Lowest subband of a pair of parallel wires with 200 meV barriers

In this cross-section the outer rectangles reach to infinity. The inner columns are 6, 6 and 8 nm wide, and the inner row is 6 nm high.

  1    2    3    4    5
  6   [7]   8   [9]  10
 11   12   13   14   15

Brackets mark the well material, with V = 0 and effective mass m = 0.1. Elsewhere V = 200 meV and m = 0.1. Bound the lowest level E of −∇·c∇ + V in the plane, where c = (38.1/m) meV·nm². Then bound the probabilities of some well-occupied rectangles.

Bounds, including those on probabilities, are rounded outwards (lower ones down, upper ones up). Gaps and the probabilities' ranges come from the printed bounds.

In meV and nm, c = 381.0 throughout. Motion along any one column or row costs at least that line's one-dimensional lowest level ε.

line | well widths | ε ≥
column 1, 6, 11 | no well | 200
column 2, 7, 12 | 6 nm | 47.6
column 3, 8, 13 | no well | 200
column 4, 9, 14 | 6 nm | 47.6
column 5, 10, 15 | no well | 200
row 1, 2, 3, 4, 5 | no well | 200
row 6, 7, 8, 9, 10 | 6 nm and 8 nm | 31.9
row 11, 12, 13, 14, 15 | no well | 200

With ε as the potential along the other axis, and c throughout, the adiabatic bound is E ≥ 77.1 by columns and 76.6 by rows. Hard walls around an 8×6 nm rectangle give E ≤ 381.0×25π²/576 ≤ 163.3, already a bound state.

Hersch's method gives each shared border its own number p, and adds p∫ψ² over that border to the energy on one side and −p∫ψ² on the other, which changes nothing in total. Each rectangle then separates into intervals with these Robin coefficients at their ends (c∂ψ/∂n + pψ = 0), and E is at least the lowest rectangle's level. The table gives each interval's two coefficients and its ground state, with rounded constants and coordinates measured within the rectangle, and adds up the exact levels, each rounded down.

rectangle | x ends: ground state | y ends: ground state | level ≥
1 | (open, −129): exp(0.339x) | (−172, open): exp(−0.451y) | 200 − 43.7 − 77.7 = 78.6
2 | (129, −68): sinh(0.161x + 0.52) | (−206, open): exp(−0.541y) | 200 − 9.9 − 111.4 = 78.7
3 | (68, −157): cosh(0.414x + 0.46) | (−146, open): exp(−0.383y) | 200 − 65.5 − 56.0 = 78.5
4 | (157, 158): sin(0.255(8−x) + 0.55) | (−236, open): exp(−0.619y) | 200 + 24.7 − 146.2 = 78.5
5 | (−158, open): exp(−0.415x) | (−146, open): exp(−0.383y) | 200 − 65.6 − 56.0 = 78.4
6 | (open, −247): exp(0.648x) | (172, 172): cos(0.319y − 0.96) | 200 − 160.2 + 38.6 = 78.4
7 | (247, 95): sin(0.303x + 0.44) | (206, 206): sin(0.338y + 0.56) | 35.0 + 43.4 = 78.4
8 | (−95, −243): cosh(0.639x − 0.41) | (146, 146): cos(0.301y − 0.90) | 200 − 155.7 + 34.6 = 78.9
9 | (243, 243): sin(0.287x + 0.42) | (236, 236): sin(0.352y + 0.52) | 31.3 + 47.0 = 78.3
10 | (−243, open): exp(−0.638x) | (146, 146): cos(0.301y − 0.90) | 200 − 155.0 + 34.6 = 79.6
11 | (open, −129): exp(0.339x) | (open, −172): exp(0.451y) | 200 − 43.7 − 77.7 = 78.6
12 | (129, −68): sinh(0.161x + 0.52) | (open, −206): exp(0.541y) | 200 − 9.9 − 111.4 = 78.7
13 | (68, −157): cosh(0.414x + 0.46) | (open, −146): exp(0.383y) | 200 − 65.5 − 56.0 = 78.5
14 | (157, 158): sin(0.255(8−x) + 0.55) | (open, −236): exp(0.619y) | 200 + 24.7 − 146.2 = 78.5
15 | (−158, open): exp(−0.415x) | (open, −146): exp(0.383y) | 200 − 65.6 − 56.0 = 78.4

Hence E ≥ 78.3, set by rectangle 9. Subdividing tightens this. Each row below uses the optimal p on its grid for the lower bound, and Rayleigh–Ritz with piecewise biquadratic functions for the upper one. Those end in exponential tails.

parts per inner side | per open side | numbers p | lower | upper | gap/upper | time
1 | 1 | 22 | 78.50 | 79.33 | 1.0% | 5 ms
2 | 2 | 104 | 78.55 | 78.80 | 0.32% | 10 ms
4 | 4 | 448 | 78.602 | 78.659 | 0.072% | 30 ms
8 | 8 | 1856 | 78.623 | 78.635 | 0.015% | 0.1 s
16 | 17 | 8068 | 78.6291 | 78.6316 | 0.0032% | 0.6 s

Against 78.6316, the adiabatic 77.1 is 1.9% too low, Hersch's 78.3 is 0.42% too low, and the hard-wall value is 2.08 times as high.

Add a potential ±v where the ground state has probability P. As a trial state it gives E(±v) ≤ E ± vP, so with E ≤ 78.6316, Hersch's lower bounds on E(+v) and E(−v) confine P.

place | v | E(+v) ≥ | E(−v) ≥ | proved range of P | best trial state
9 | 2 | 80.3540 | 76.8884 | 86.1% to 87.2% | 86.6%
4 | 5 | 78.8230 | 78.4162 | 3.8% to 4.4% | 4.1%
the barrier | 2 | 78.8869 | 78.3561 | 12.7% to 13.8% | 13.3%